Three-photon Rabi model with a Kerr term: can a converged truncation be trusted?

A doublet (σz = ±1, σ₊ = σ₋† = |↑⟩⟨↓|) couples to an untruncated oscillator a. In units of a's quantum,
H = a†a + 1.5σz + 0.00375a†²a² + 0.05(a³ + a†³)(σ₊ + σ₋).
Among the states that H connects to |0,↓⟩ (no quanta), the lowest level seems to settle when a few are kept. Is that plateau the sector's ground energy?

Bounds are rounded outwards (lower ones down, upper ones up). Gaps and percentages come from the printed numbers, and the percentage for the plateau is rounded up.

a³σ₊ annihilates |0,↓⟩, and a†³σ₊ and a†³σ₋ alternately generate |0,↓⟩, |3,↑⟩, |6,↓⟩, |9,↑⟩, |12,↓⟩, …. In this chain d(n) = ⟨n|H|n⟩ and β(n) = ⟨n−1|H|n⟩², counting sites from 0.
|6j,↓⟩: d(2j) = 6j − 1.5 + 0.00375(6j)(6j−1) = 0.135j² + 5.9775j − 1.5, β(2j) = 0.0025(6j)(6j−1)(6j−2).
|6j+3,↑⟩: d(2j+1) = (6j+3) + 1.5 + 0.00375(6j+3)(6j+2) = 0.135j² + 6.1125j + 4.5225, β(2j+1) = 0.0025(6j+3)(6j+2)(6j+1).
Thus d = −1.5, 4.5225, 4.6125, 10.77, 10.995, 17.2875, 17.6475, 24.075, … and β = 0, 0.015, 0.3, 1.26, 3.3, 6.825, 12.24, 19.95, ….

Cut after sites 1, 2, 3, 4, 6 and 8, the chain gives the upper bounds −1.50248963, −1.50251006, −1.50251041, −1.50251042, −1.50251042 and −1.50251042.

Further along, a flat wave of alternating sign has about this energy:
n | (d(n) + d(n+1))/2 | β(n+1) | β(n+2) | mean d minus both √β
2 | 7.69125 | 1.26 | 3.3 | 4.75
4 | 14.14125 | 6.825 | 12.24 | 8.03
10 | 35.11125 | 81.84 | 107.1 | 15.7
20 | 75.46125 | 595.665 | 686.4 | 24.9
40 | 176.41125 | 4539.315 | 4882.5 | 39.2
100 | 641.26125 | 68858.265 | 70930.8 | 113
200 | 1956.01125 | 545416.515 | 553611.3 | 473
400 | 6610.51125 | 4341633.015 | 4374222.3 | 2435

For any weight q > 0, a link can lower the energy by at most qψ(n)² + (β/q)ψ(n−1)², by a completed square. So H ≥ diag R, with R(n) = d(n) − q(n) − β(n+1)/q(n+1) and q(0) = 0. The weights q(2j) = 0.0025(6j)(6j−1) and q(2j+1) = 0.0025(6j+3)(6j+2) give
R(2j) = 0.135j² + 5.9775j − 1.5 − 0.0025(6j)(6j−1) − (6j+1) = 0.045j² − 0.0075j − 2.5,
R(2j+1) = 0.135j² + 6.1125j + 4.5225 − 0.0025(6j+3)(6j+2) − (6j+4) = 0.045j² + 0.0375j + 0.5075.
So the lowest energy is E ≥ R(0) = −2.5.

Now keep up to 10 sites exact. Beyond site 9, R(n) ≥ R(10) = −1.4125 ≥ x = −1.50253, so there the pivots of H − x, eliminated inwards by p(n) = d(n) − x − β(n+1)/p(n+1), are at least q(n). From q(10) = 2.175, rounding down:
p(9): 32.63503 − 60.9/2.175 → 4.63503
p(8): 26.07253 − 43.875/4.63503 → 16.60657
p(7): 25.57753 − 30.36/16.60657 → 23.74933
p(6): 19.15003 − 19.95/23.74933 → 18.31
p(5): 18.79003 − 12.24/18.31 → 18.12154
p(4): 12.49753 − 6.825/18.12154 → 12.1209
p(3): 12.27253 − 3.3/12.1209 → 12.00027
p(2): 6.11503 − 1.26/12.00027 → 6.01003
p(1): 6.02503 − 0.3/6.01003 → 5.97511
p(0): 0.00253 − 0.015/5.97511 → 0.00001
All are positive, so E ≥ −1.50253. Each row below is a separate certificate, whose pivots keep more digits than the worked ones. With S = d(0) − E ≈ 0.00251:
last site kept | lower (pivots) | upper (chain cut there) | gap/S | time
1 | −2.47 (tail) | −1.50 | 386 | 5 ms
2 | −2.44 | −1.50 | 375 | 4 ms
4 | −2.27 | −1.50 | 307 | 4 ms
5 | −2.12 (tail) | −1.50 | 247 | 6 ms
7 | −1.81 (tail) | −1.50 | 124 | 5 ms
9 | −1.5025104209 | −1.5025104208 | 4.0e-8 | 5 ms
(tail): set by the least R further out.

So the plateau is the lowest level, to within 0.00004% of S. The last trial state peaks on site 0, |0,↓⟩, with ⟨a†a⟩ ≈ 0.00128 and ⟨σz⟩ ≈ −0.999 (uncertified). The first bound is short by 39741% of S.